The best shape of cluster for the Hubbard model on the pyrochlore lattice at n = 1

Spin-½ electrons move on an infinite three-dimensional lattice with sites A, B, C and D in each cell. Each cell's bonds, with the far end's cell offset in brackets, are A–B, A–C, A–D, B–C, B–D, C–D, B–A(1,0,0), C–A(0,1,0), D–A(0,0,1), B–D(1,0,−1), B–C(1,−1,0), C–D(0,1,−1). Each site has six bonds.

  H = −Σ_bonds t T_ij + Σ_sites U d_i,

with T_ij = Σ_σ (c†_iσ c_jσ + h.c.), n_i = n_i↑ + n_i↓ and d_i = n_i↑ n_i↓. Here t = 1 and U = 5. There is n = 1 electron per site, and e is the ground-state energy per site.

Which of these clusters of six sites gives the highest lower bound on e? Sites are named by position, so B100 is site B of cell (1,0,0).
  (a) A001 B001 B010 D010 C100 D100
  (b) A001 B001 C001 B010 D010 C100
  (c) A001 B001 C001 B010 D010 D100
  (d) A011 B011 A101 C101 A110 D110
  (e) B001 C001 B010 D010 C100 D100
  (f) A001 B001 C001 B010 D010 A011
  (g) A000 B000 C000 D000 A001 B001
  (h) A000 B000 C000 D000 A001 A010
  (i) A001 B001 C001 D001 D010 A011

Bounds are rounded outwards (lower ones down, upper ones up), and a tiny safety margin can shift even round values. Gaps come from the printed numbers.

Averaging a ground state over the lattice's symmetries keeps its energy and gives equivalent terms equal means. All sites are equivalent. So if a cluster operator h has the same total coefficient, for each type of term, as one cell of H − μ Σ n_i, then 4e − 4μ = ⟨h⟩, which is at least the lowest level λ of h over all sectors of particle number and Sᶻ. Each bound has its own best μ, and a cluster's means refer to a mixture of the lowest states of h with the right density. A cell has twelve bonds, so with the sites numbered as listed, equal weights are:
cluster | bonds | shape | weight of a bond | of a site
(a) | 12 26 34 35 56 | path | 12/5 | 2/3
(b) | 12 13 23 35 45 46 | triangle, three dangling sites | 2 | 2/3
(c) | 12 13 23 26 35 45 | triangle, three dangling sites | 2 | 2/3
(d) | 12 24 26 34 46 56 | triangle, three dangling sites | 2 | 2/3
(e) | 12 16 24 34 35 56 | 6-ring | 2 | 2/3
(f) | 12 13 23 35 36 45 56 | two triangles, one dangling site | 12/7 | 2/3
(g) | 12 13 14 23 24 34 45 56 | four triangles, two dangling sites | 3/2 | 2/3
(h) | 12 13 14 23 24 34 36 45 | four triangles, two dangling sites | 3/2 | 2/3
(i) | 12 13 14 23 24 34 35 36 56 | five triangles | 4/3 | 2/3

Upper bounds come from trial states. Uncorrelated sites, filled at random so as to minimize just the on-site terms, have energy 0. A Hartree–Fock state in a doubled cell (local spins up to 0.29, hardly any net spin) gives e ≤ −0.7569. Separate rods holding 17/24 of the bonds, in matrix-product states of bond dimension 50, give e ≤ −0.6361. A gap is the distance from a lower bound to −0.7569, relative to the energy 0.7569 gained over the uncorrelated sites.

Each bound is at its best μ. N lists the particle numbers in one optimal mixture, with uncertified probabilities.
cluster | equal weights | optimized weights | gap | N | seconds
(a) | −3.1055 | −2.8917 | 282% | 6 | 0.3
(b) | −2.6277 | −2.0211 | 167% | 5 (0.07), 6 (0.86), 7 (0.07) | 0.6
(c) | −2.5920 | −2.0085 | 165% | 5 (0.093), 6 (0.814), 7 (0.093) | 0.9
(d) | −2.5881 | −2.0024 | 165% | 6 | 0.2
(e) | −2.8916 | −2.8916 | 282% | 6 | 0.1
(f) | −2.2770 | −1.9372 | 156% | 6 | 0.5
(g) | −1.6665 | −1.2744 | 68% | 4 (0.01), 5 (0.07), 6 (0.85), 7 (0.05), 8 (0.02) | 0.7
(h) | −1.8710 | −1.2626 | 67% | 6 | 0.4
(i) | −1.4930 | −1.2453 | 65% | 6 | 0.4

Cluster (i) is best either way. Reweighting helps (h) most, by 0.6084.

The weights of (a), at μ = 2.73, round to
  h = −2(T_12 + T_34)/2 − 6(T_26 + T_35)/2 − 4 T_56 + 0.64(d_1 + d_4)/2 + 6.67(d_2 + d_3)/2 + 12.69(d_5 + d_6)/2 − 0.63(n_1 + n_4)/2 − 3.64(n_2 + n_3)/2 − 6.65(n_5 + n_6)/2.
With 0, 1, 2, … electrons the lowest levels are about 0.00, −8.66, −15.64, −18.86, −21.34, −21.97, −22.486, −22.28, −21.96, −19.78, −16.87, −10.20, −1.84. The proved minimum gives e ≥ [−22.4865 + 2.73 × 4]/4 ≥ −2.8917.

The weights of (h), at μ = 3.69, round to
  h = −1.75 T_12 − 7.68(T_13 + T_14 + T_23 + T_24)/4 − 2.07 T_34 − 0.5(T_36 + T_45)/2 + 7.7(d_1 + d_2)/2 + 12.27(d_3 + d_4)/2 + 0.03(d_5 + d_6)/2 − 6.31(n_1 + n_2)/2 − 8.48(n_3 + n_4)/2 + 0.03(n_5 + n_6)/2.
The levels are about 0.00, −9.52, −17.97, −18.94, −19.798, −19.807, −19.811, −19.807, −19.72, −19.21, −16.76, −13.50, −9.52. The proved minimum gives e ≥ [−19.8108 + 3.69 × 4]/4 = −1.2627. A separate certificate, not shown, has less rounded coefficients, and its own minimum over all particle numbers gives −1.2626.

For (i), at μ = 3.72, h is the sum over rows of the coefficient times the average of the operators.
operators | equal share | mean at equal shares (uncertified) | optimized coefficient, rounded
T_ij, total −12:
  T_12, T_14, T_24 | 1/3 | 0.35 | −5.18
  T_13, T_23, T_34 | 1/3 | 0.83 | −6.04
  T_35, T_36 | 2/9 | 0.83 | −0.73
  T_56 | 1/9 | 1.54 | −0.05
d_i, total 20:
  d_1, d_2, d_4 | 1/2 | 0.20 | 11.83
  d_3 | 1/6 | 0.11 | 8.08
  d_5, d_6 | 1/3 | 0.10 | 0.09
n_i, total −14.88:
  n_1, n_2, n_4 | 1/2 | 1.18 | −9.57
  n_3 | 1/6 | 0.77 | −5.2
  n_5, n_6 | 1/3 | 0.85 | −0.11
The levels are about 0.00, −9.49, −17.79, −18.88, −19.67, −19.861, −19.862, −19.854, −19.815, −19.32, −16.84, −14.36, −9.76. The proved minimum gives e ≥ [−19.8625 + 3.72 × 4]/4 ≥ −1.2457. A separate certificate with less rounded coefficients gives −1.2453. Equal weights let ⟨T_56⟩ exceed ⟨T_12⟩ by 1.19, and the optimum brings both to about 0.61.

The gap 0.4884 of (i) splits among the terms of H by the difference of their uncertified means:
term | coefficient per site | mean in the bound | in the best trial state | part of the gap
T_ij | −3 | 0.60686 | 0.52502 | 0.2455
d_i | 5 | 0.11507 | 0.16363 | 0.2428
These approximate parts add up to 0.4883.

Two shapes can share H, each adding its own λ. Pairing (i) with (a), (b), (c), (d), (e), (f), (g) or (h) gains nothing at this precision.

Result: −1.2453 ≤ e ≤ −0.7569, a gap of 65%. The lower bound comes from the separate certificate for cluster (i).

With U set to zero, the optimized bounds become (a) −4.0001, (b) −3.0001, (c) −3.0001, (d) −3.0001, (e) −4.0001, (f) −3.0001, (g) −2.0001, (h) −2.0001 and (i) −2.0001, so now (g), (h) and (i) tie for best.